Making a bootstrap see the offset charge of a loop of four Josephson junctions

Superconducting islands 1, 2 and 3 and the ground, 0, are joined by the junctions 1–0 (two pairs at a time), 1–2 (area 2), 2–3 and 3–0. A junction of the default area, 1, has capacitance C and Josephson energy 1, in units of e²/2C. H = 4(n − g)ᵀc⁻¹(n − g) + V, where c is the capacitance matrix in units of C, nⱼ = −i ∂/∂φⱼ counts Cooper pairs, with no cut-off, the offset charges are g = (0.5, 0.5, 0.5), and
  V = −cos φ₃ − cos 2φ₁ − 2 cos(φ₁ − φ₂) − cos(φ₂ − φ₃).
Bound the ground energy E₀.

Bounds, including those on the charging energy, ε and the shift, are rounded outwards (lower ones down, upper ones up). Gaps and percentages come from the printed numbers.

Here c = [3, −2, 0; −2, 3, −1; 0, −1, 2], so the charging energy at g = 0 is (20n₁² + 32n₁n₂ + 16n₁n₃ + 24n₂² + 24n₂n₃ + 20n₃²)/7. With the offsets it is (20n₁² + 32n₁n₂ + 16n₁n₃ + 24n₂² + 24n₂n₃ + 20n₃² − 44n₁ − 52n₂ − 40n₃ + 34)/7. With uⱼ = exp(iφⱼ), n − g has the same commutators as n, so squares alone can't prove more than the ground energy at g = 0. But charges are integers, which makes each of these products P nonnegative:
  n₁(n₁ − 1), n₂(n₂ − 1), n₃(n₃ − 1), (n₁ + n₂ − 1)(n₁ + n₂ − 2), (n₁ + n₃ − 1)(n₁ + n₃ − 2), (n₂ + n₃ − 1)(n₂ + n₃ − 2), (n₁ − n₃)(n₁ − n₃ − 1), (n₁ − n₂)(n₁ − n₂ − 1), (n₂ − n₃)(n₂ − n₃ − 1), (n₁ + n₂ + n₃ − 1)(n₁ + n₂ + n₃ − 2)

Subtracting
  0.7n₃(n₃ − 1) + 0.8(n₁ + n₂ + n₃ − 1)(n₁ + n₂ + n₃ − 2)
leaves the charging energy (144n₁² + 208n₁n₂ + 48n₁n₃ + 184n₂² + 128n₂n₃ + 95n₃² − 272n₁ − 352n₂ − 183n₃ + 228)/70, which is at least 0.375 for all real n. Its offset can only raise the energy, so E₀ ≥ 0.375 + min ε, where ε is the local energy of any exp F under (144n₁² + 208n₁n₂ + 48n₁n₃ + 184n₂² + 128n₂n₃ + 95n₃²)/70 + V. Take
  F = 0.4 cos φ₃ + 0.1 cos 2φ₁ + 0.6 cos(φ₁ − φ₂) + 0.3 cos(φ₂ − φ₃)
  ∂₁F = −0.2 sin 2φ₁ − 0.6 sin(φ₁ − φ₂)
  ∂₂F = 0.6 sin(φ₁ − φ₂) − 0.3 sin(φ₂ − φ₃)
  ∂₃F = −0.4 sin φ₃ + 0.3 sin(φ₂ − φ₃)
  ε = (−7775 − 744 cos φ₂ − 6400 cos φ₃ − 2480 cos 2φ₁ − 960 cos(φ₁ + φ₂) − 1440 cos(φ₁ − φ₃) − 13600 cos(φ₁ − φ₂) − 4940 cos(φ₂ − φ₃) + 1520 cos 2φ₃ + 384 cos(2φ₁ + φ₃) − 384 cos(2φ₁ − φ₃) − 1920 cos(φ₁ − φ₂ + φ₃) + 1920 cos(φ₁ − φ₂ − φ₃) + 744 cos(φ₂ − 2φ₃) + 576 cos 4φ₁ + 960 cos(3φ₁ − φ₂) + 960 cos(2φ₁ + φ₂ − φ₃) − 960 cos(2φ₁ − φ₂ + φ₃) + 4320 cos(2φ₁ − 2φ₂) + 1440 cos(φ₁ − 2φ₂ + φ₃) + 1359 cos(2φ₂ − 2φ₃))/14000
A sum of squares proves ε ≥ −2.16, so E₀ ≥ −1.785. On the charge states (0, 0, 1), (0, 1, 0), (0, 1, 1), (1, 0, 0), (1, 0, 1), (1, 1, 0),
  H = [2, −0.5, 0, 0, 0, 0; −0.5, 6/7, −0.5, −1, 0, 0; 0, −0.5, 10/7, 0, −1, 0; 0, −1, 0, 10/7, −0.5, 0; 0, 0, −1, −0.5, 6/7, −0.5; 0, 0, 0, 0, −0.5, 2],
and the vector (0.2, 1, 0.8, 0.8, 1, 0.2) gives E₀ ≤ −0.44.

Level L imposes ⟨O†O⟩ ≥ 0 on products of up to L of V's exponentials, or up to L − 1 and one charge, and ⟨O†PO⟩ ≥ 0 on products of up to L − 1. The duals are checked exactly. The gap is the distance to the best upper bound, relative to the shift E₀(g) − E₀(0) ≈ 0.305.

L | free moments | lower bound without P | with P | gap | seconds
1 | 41 | −1.81 | −1.69 | 2.5 | 0.04
2 | 468 | −1.2581 | −0.9844 | 0.22 | 12

A trial state with all |nⱼ| ≤ 9 gives E₀ ≤ −0.916. At g = 0, the last bound without P and a similar trial state put E₀(0) in [−1.2581, −1.2221], so the shift lies in [0.237, 0.343]. At level 2 the heaviest term with P is about 0.83 O†PO, with P = n₃(n₃ − 1) and O ≈ 1 − 0.1u₃ − 0.1u₃⁻¹ − 0.1u₂u₃⁻¹ − 0.1u₂⁻¹u₃, rounded to tenths and without any smaller terms.

kept at level 2 (selected cases) | lower bound | part of the full gain
no P | −1.2581 | 0%
only ⟨P⟩ ≥ 0 | −1.1311 | 46.4%
only single islands' P | −1.0741 | 67.2%
only P = n₁(n₁ − 1) | −1.2275 | 11.2%
only P = n₂(n₂ − 1) | −1.2340 | 8.8%
only P = n₃(n₃ − 1) | −1.1012 | 57.3%
only P = (n₁ + n₂ − 1)(n₁ + n₂ − 2) | −1.2581 | 0%
only P = (n₁ + n₃ − 1)(n₁ + n₃ − 2) | −1.2581 | 0%
only P = (n₂ + n₃ − 1)(n₂ + n₃ − 2) | −1.2581 | 0%
only P = (n₁ + n₂ + n₃ − 1)(n₁ + n₂ + n₃ − 2) | −1.0585 | 72.9%
everything | −0.9844 | 100%

The last optimum without P has ⟨n⟩ = g, and its least ⟨P⟩ is ⟨(n₁ + n₂ + n₃ − 1)(n₁ + n₂ + n₃ − 2)⟩ = −0.16, which no integer charge allows.

As the first offset varies, with the products P shifted to follow it:

g₁ | E₀, from level 2 and a trial state
0 | [−1.004, −0.938]
0.1 | [−1.006, −0.938]
0.2 | [−1.006, −0.937]
0.3 | [−0.999, −0.931]
0.4 | [−0.990, −0.921]